Thermal correlation of the spin-½ XXZ model on the prismatic pentagonal lattice with two types of bond at T = 8

The infinite prismatic pentagonal lattice has sites A, B and C in each cell (x,y). With a bare letter meaning cell 0, the bonds of type 1 are the translates of A–B, A–B(−1,0) and C–C(1,0); those of type 2 are the translates of A–C(0,−1) and B–C. Each site has Pauli matrices X, Y, Z, and H is the sum of XᵢXⱼ + YᵢYⱼ − 2 ZᵢZⱼ over bonds of type 1 and −(1/2) XᵢXⱼ − (1/2) YᵢYⱼ + ZᵢZⱼ over bonds of type 2. Bound ⟨Z₁Z₂⟩, where spin 1 is on A and spin 2 is on B, in any equilibrium state at temperature T = 8 that has all of H's symmetries.

Bounds are rounded outwards (lower ones down, upper ones up), unless marked "about". Gaps come from the printed numbers.

In equilibrium no local operator a can lower the free energy, which gives the energy–entropy balance ⟨a†[H,a]⟩/T ≥ ⟨a†a⟩ ln(⟨a†a⟩/⟨aa†⟩). The right side is convex, and so at least its tangent (1 + t)⟨a†a⟩ − c⟨aa†⟩ whenever c ≥ eᵗ.

Number the nearby sites 3 = B(−1,0), 4 = C(0,−1), 5 = A(1,0), 6 = C. Then [H, X₁] = −2iZ₁Y₂ − 4iY₁Z₂ − 2iZ₁Y₃ − 4iY₁Z₃ + iZ₁Y₄ + 2iY₁Z₄ and [H, Z₁] = −2iY₁X₂ + 2iX₁Y₂ − 2iY₁X₃ + 2iX₁Y₃ + iY₁X₄ − iX₁Y₄, and so on. Symmetry, with complex conjugation, reduces the averages needed below to m₁ = ⟨Z₁Z₂⟩, m₂ = ⟨X₁X₂⟩, m₃ = ⟨X₁X₄⟩, m₄ = ⟨Z₁Z₄⟩, m₅ = ⟨Z₂Z₃⟩, m₆ = ⟨Z₂Z₄⟩, m₇ = ⟨X₂X₃⟩ and m₈ = ⟨X₂X₄⟩. Each inequality is scaled to whole numbers.

For a lower bound:
a = X₁X₂ − Y₁Y₂ has ⟨a†a⟩ = 2 + 2m₁, ⟨aa†⟩ = 2 + 2m₁ and ⟨a†[H,a]⟩ = 16m₁ − 8m₂ + 4m₃ − 8m₄ + 16m₅ − 8m₆, and with t = 0, c = 1 gives 4m₁ − 2m₂ + m₃ − 2m₄ + 4m₅ − 2m₆ ≥ 0.
a = X₂ + X₁ + iY₁Z₂ + iZ₁Y₂ has ⟨a†a⟩ = 4 − 4m₁ + 8m₂, ⟨aa†⟩ = 4 + 4m₁ and ⟨a†[H,a]⟩ = −24 + 40m₁ − 64m₂ + 8m₃ − 8m₄ − 16m₅ + 8m₆ − 16m₇ + 8m₈, and with t = −1/8, c = 23/26 gives −77 + 313m₁ − 390m₂ + 26m₃ − 26m₄ − 52m₅ + 26m₆ − 52m₇ + 26m₈ ≥ 0.
a = X₂ − X₁ − iY₁Z₂ + iZ₁Y₂ has ⟨a†a⟩ = 4 − 4m₁ − 8m₂, ⟨aa†⟩ = 4 + 4m₁ and ⟨a†[H,a]⟩ = −8 + 24m₁ + 8m₃ − 8m₄ − 16m₅ + 8m₆ + 16m₇ − 8m₈, and with t = 1/2, c = 5/3 gives −1 + 47m₁ + 36m₂ + 3m₃ − 3m₄ − 6m₅ + 3m₆ + 6m₇ − 3m₈ ≥ 0.
Added with weights 63, 2, 25, these make −179 + 2053m₁ − 6m₂ + 190m₃ − 253m₄ − 2m₅ + m₆ + 46m₇ − 23m₈ ≥ 0. As no m exceeds 1 in size, m₁ ≥ −342/2053, about −0.167.

For an upper bound:
a = X₂ + X₁ − iY₁Z₂ − iZ₁Y₂ has ⟨a†a⟩ = 4 + 4m₁, ⟨aa†⟩ = 4 − 4m₁ + 8m₂ and ⟨a†[H,a]⟩ = 24 + 40m₁ − 16m₂ + 8m₃ − 8m₄ + 16m₅ − 8m₆, and with t = 3/2, c = 9/2 gives 11 − 23m₁ + 34m₂ + m₃ − m₄ + 2m₅ − m₆ ≥ 0.
a = X₂ − X₁ + iY₁Z₂ − iZ₁Y₂ has ⟨a†a⟩ = 4 + 4m₁, ⟨aa†⟩ = 4 − 4m₁ − 8m₂ and ⟨a†[H,a]⟩ = 8 + 24m₁ − 16m₂ + 8m₃ − 8m₄ + 16m₅ − 8m₆, and with t = 3/2, c = 9/2 gives 9 − 25m₁ − 38m₂ + m₃ − m₄ + 2m₅ − m₆ ≥ 0.
Added with weights 9, 8, these make 171 − 407m₁ + 2m₂ + 17m₃ − 17m₄ + 34m₅ − 17m₆ ≥ 0. As no m exceeds 1 in size, m₁ ≤ 258/407, about 0.634.

Imposing this for every a on k connected sites, at 12 equally spaced t up to ±1.1, with stationarity and positive density matrices on k + 1 sites, is a semidefinite program. Gaps are relative to a 14-site cluster's uncertified 0.23.
k | shapes of k sites | unknown averages | m₁ ≥ | m₁ ≤ | gap | time
1 | 2 | 6 | −0.840 | 1.000 | 800% | 0.1 s
2 | 3 | 16 | 0.030 | 0.489 | 200% | 0.4 s
3 | 5 | 154 | 0.135 | 0.368 | 101% | 6 s

At k = 3, the range is [−1.000, 1.000] without the balance inequalities, [0.122, 0.991] with only the negative t, [0.114, 0.369] with only the positive t, and [0.128, 0.378] with four t up to ±0.9. Leaving out stationarity gives [0.134, 0.369]. At other temperatures, with the t spaced to suit, it is [0.055, 0.068] at T = 32, [0.095, 0.151] at T = 16, [0.114, 0.739] at T = 4 and [0.021, 0.960] at T = 2.